The monomer–dimer gas on the square-kagome lattice with two types of bond

The infinite square-kagome lattice has sites A to F in each cell (r₁,r₂). With a bare letter meaning cell 0, the bonds of type 1 are the translates of A–C, A–F(0,−1), B–C(1,0), B–F(0,−1), C–D, C–E(−1,0), D–F and E–F; those of type 2 are the translates of A–B, A–D, B–E and D–E. Dimers cover bonds, no two sharing a site, with activity 2z on type 1 and z on type 2, where z = 1. Bound the pressure p = lim (ln Z)/N per site.

Bounds are rounded outwards (lower ones down, upper ones up). Gaps and percentages come from the printed numbers.

By Heilmann–Lieb the matching polynomial's roots are real, with squares x ≤ 4×6 = 24, as a path continues along bonds of total weight at most 6. So p is the mean of g(x) = ½ ln(1 + x), whose derivatives alternate in sign. By Godsil, ⟨xᵏ⟩ counts closed walks of length 2k on the tree of self-avoiding paths, each outward step weighted by its activity over z.

From A, B, D or E, the paths of 1, 2, … steps weigh 6, 34, 138, 656, 2864, and the closed walks of 2, 4, … steps 6, 6² + 2×2×6 + 2×5 = 70, 6³ + 2×6×34 + 2×2×6² + 2×5² + 138 = 956, then 14020 and 214392.
From C or F, the paths of 1, 2, … steps weigh 8, 32, 160, 688, 3152, and the closed walks of 2, 4, … steps 8, 8² + 4×2×4 = 96, 8³ + 2×8×32 + 4×2×4² + 160 = 1312, then 19200 and 293056.
With four rings of 3 bonds per cell, of total weight 16, the mean first departs from that on the tree of all non-reversing paths at k = 3: 3272/3 − 6×16/6 = 3224/3.

For k = 0, 1, …, the moments mₖ = ⟨xᵏ⟩ begin 1, 20/3, 236/3, 3224/3, 47240/3, 721840/3, 11343920/3, 60632224. The means of (24 − x)xᵏ begin 52/3, 244/3, 2440/3, 30136/3, 411920/3, 5980240/3.

A Gauss, Radau or Lobatto rule replaces the spectrum by a few weighted nodes with the same moments up to order K, fixing none, one or both ends of x's range as nodes. The others are the roots of a polynomial that is orthogonal under the weight which vanishes at those ends. The rule integrates a Hermite interpolant of g, whose remainder has one sign, so rules with a node at 0 give lower bounds and the others upper bounds.
K = 1: Lobatto gives (13/18) g(0) + (5/18) g(24), so p ≥ 0.447.
   Gauss gives g(20/3), so p ≤ 1.019.
K = 2: Radau gives (77/177) g(0) + (100/177) g(59/5), so p ≥ 0.720.
   Radau gives (676/753) g(61/13) + (77/753) g(24) ≈ 0.781 + 0.165, so p ≤ 0.946.
K = 3: Lobatto gives (23/60) g(0) + (61/105) g(10) + (1/28) g(24) ≈ 0 + 0.697 + 0.057, so p ≥ 0.754.
   Gauss, from the roots of 77x² − 1238x + 2196, gives 0.61419 g(2.0302) + 0.3858 g(14.05) ≈ 0.3405 + 0.5230, so p ≤ 0.864.
K = 4: Radau, from the roots of 183x² − 3832x + 15718, gives 0.2906 g(0) + 0.4328 g(5.599) + 0.2766 g(15.34) ≈ 0 + 0.408 + 0.386, so p ≥ 0.794.
   Radau, from the roots of 1403x² − 20244x + 29158, gives 0.5620 g(1.623) + 0.4250 g(12.81) + 0.01300 g(24) ≈ 0.271 + 0.558 + 0.021, so p ≤ 0.850.
K = 5: Lobatto, from the roots of 43737x² − 843020x + 3028322, gives 0.2683 g(0) + 0.4099 g(4.775) + 0.3172 g(14.50) + 0.004558 g(24) ≈ 0 + 0.359 + 0.435 + 0.007, so p ≥ 0.801.
   Gauss, from the roots of 1209x³ − 30724x² + 190786x − 154224, gives 0.44676 g(0.9476) + 0.34427 g(8.358) + 0.20897 g(16.11) ≈ 0.149 + 0.385 + 0.297, so p ≤ 0.831.
K = 6: Radau, from the roots of 163863x³ − 4909200x² + 41458430x − 84890840, gives 0.21903 g(0) + 0.33315 g(3.017) + 0.28334 g(10.35) + 0.16448 g(16.59) ≈ 0 + 0.2316 + 0.3441 + 0.2358, so p ≥ 0.811.
   Radau, from the roots of 913971x³ − 21798603x² + 123625690x − 86913598, gives 0.4205 g(0.8166) + 0.3350 g(7.494) + 0.2429 g(15.54) + 0.001571 g(24) ≈ 0.126 + 0.358 + 0.341 + 0.003, so p ≤ 0.828.

Gaps are relative to the last row's midpoint, p ≈ 0.818, and some odd K are skipped.
K | p ≥ | p ≤ | gap/p
6 | 0.811 | 0.828 | 2.1%
7 | 0.8134 | 0.8221 | 1.1%
8 | 0.8162 | 0.8211 | 0.60%
10 | 0.8176 | 0.8193 | 0.21%
12 | 0.81814 | 0.81867 | 0.065%
13 | 0.81820 | 0.81851 | 0.038%
These rules and 13 exact moments took 0.2 s. The Mayer series begins 10/3 − 59/3 + 1612/9 − 5905/3 ≈ −1806, with growing terms. Over a range of z, K = 8 gives:
z | p ≥ | p ≤
1/4 | 0.409584 | 0.409673
1/2 | 0.59580 | 0.59669
1 | 0.8162 | 0.8211
2 | 1.062 | 1.080
4 | 1.326 | 1.367
10 | 1.689 | 1.781

The covered share of the sites is ρ = ⟨zx/(1 + zx)⟩. Its derivatives in x alternate too, and the rules without the top node are Padé approximants. These are the first few.
ρ ≤ 20z/(3 + 20z) ≤ 0.8696
ρ ≥ 100z/(15 + 177z) ≥ 0.5208
ρ ≤ (1540z + 6588z²)/(231 + 3714z + 6588z²) ≤ 0.7717
ρ ≥ (3660z + 33452z²)/(549 + 11496z + 47154z²) ≥ 0.6269
ρ ≤ (24180z + 329156z² + 462672z³)/(3627 + 92172z + 572358z² + 462672z³) ≤ 0.7217
K = 13 gives 0.6857 ≤ ρ ≤ 0.6878. The Bethe approximation, which ignores rings, gives p ≈ 0.8247, and that lies 0.76% of p above the upper bound.